Bounds on H₈⁶⁺ (cube, R = 2 bohr) carried over from other molecules

Two electrons move in the continuum around fixed nuclei: H(1), H(2), H(3) and H(4) go round the base of a cube of edge R, and H(5), H(6), H(7) and H(8) lie above them in that order, where R = 2. In atomic units Ĥ = h₁ + h₂ + 1/r₁₂, with h = −∇²/2 − 1/r_H(1) − 1/r_H(2) − 1/r_H(3) − 1/r_H(4) − 1/r_H(5) − 1/r_H(6) − 1/r_H(7) − 1/r_H(8). Energies omit the nuclear repulsion, 12·1/2 + 12·1/2.8284 + 4·1/3.4641 ≈ 11.397. The point group is Oh, with H(1) at (1.00, −1.00, 1.00) and the others placed by symmetry. How well do certified results for other charges and sizes bound the energy E of its lowest singlet and triplet, with no new integral?

Bounds are rounded outwards (lower ones down, upper ones up), with L/κ and its weighted sum rounded down and the cost of missing charge up. Percentages come from the printed numbers.

Let another molecule have the certified lower bound L, and fit on some of these centres when enlarged κ times. Scaling gives κT − ΣZ/r + 1/r₁₂ ≥ L/κ with its charges Z, where T is the kinetic energy. Averaging over equivalent placings shares those charges out. From a library of solved molecules of comparable charge and size, a linear program picks some, with weights w that use no more repulsion than Ĥ has (Σw ≤ 1), and leave a share t = 1 − Σwκ ≥ 0 of T. If charges totalling z are missing once w is rounded down, they and tT are bounded like a hydrogenic atom, which costs z²/t for singlets and 5z²/(8t) for triplets. Then E is at least Σ wL/κ less that cost. Each row names a molecule, its charges and the centres that it is put on, and κ is the first two centres' distance here over that in the molecule (rounded up if irrational). The linear program is run with molecules of up to two, seven and then eight centres, and a run is left out if it closes under a tenth of the remaining gap to the direct upper bound below.

singlets of diatomics | L | κ | Z at H(1) | L/κ | w
Li₂⁴⁺ (3, 3) on H(1), H(2) | −10.670 | 2/3 = 2/3 | 0.75 | −16.005 | 0.544
B₂⁸⁺ (5, 5) on H(1), H(3) | −29.508 | 2.828427/2 ≈ 1.41422 | 1.25 | −20.866 | 0.366
C₂¹⁰⁺ (6, 6) on H(1), H(2) | −43.354 | 2/1.5 = 4/3 | 1.5 | −32.516 | 0.088
weighted sum |  | 0.99760452 | 0.9975 | −19.2051 | 0.998

With z = 8·0.0025 and t = 0.00239548, E ≥ −19.2051 − 0.1670 = −19.3721.

singlets of up to four centres | L | κ | Z at H(1) | L/κ | w
He₄⁶⁺ (2, 2, 2, 2) on H(1), H(2), H(3), H(4) | −9.692 | 2/2 = 1 | 1 | −9.692 | 1
weighted sum |  | 1 | 1 | −9.6920 | 1

No charge is missing, so E ≥ −9.6920.

triplets of diatomics | L | κ | Z at H(1) | L/κ | w
Li₂⁴⁺ (3, 3) on H(1), H(2) | −10.670 | 2/3 = 2/3 | 0.75 | −16.005 | 0.544
B₂⁸⁺ (5, 5) on H(1), H(3) | −29.508 | 2.828427/2 ≈ 1.41422 | 1.25 | −20.866 | 0.366
C₂¹⁰⁺ (6, 6) on H(1), H(2) | −43.352 | 2/1.5 = 4/3 | 1.5 | −32.514 | 0.088
weighted sum |  | 0.99760452 | 0.9975 | −19.2050 | 0.998

With z = 8·0.0025 and t = 0.00239548, E ≥ −19.2050 − 0.1044 = −19.3094.

triplets of up to four centres | L | κ | Z at H(1) | L/κ | w
He₄⁶⁺ (2, 2, 2, 2) on H(1), H(2), H(3), H(4) | −9.382 | 2/2 = 1 | 1 | −9.382 | 1
weighted sum |  | 1 | 1 | −9.3820 | 1

No charge is missing, so E ≥ −9.3820.

Solving this system directly shows the losses. In brackets is each bound's distance from the direct upper bound, relative to the ionization energy (the ion's ground energy, from a separate trial function, less this level's upper bound: −3.965 + 7.359 = 3.394 for ¹A₁g, −3.965 + 6.882 = 2.917 for ³T₁u):

spin | direct enclosure | direct, without electron repulsion | carried lower bounds | carried upper bound
singlet | [−7.359621, −7.359492] | −7.932 (17%) | −19.3721 (354%), −9.6920 (69%) | none available
triplet | [−6.882251, −6.882146] | −7.305 (14%) | −19.3094 (426%), −9.3820 (86%) | none available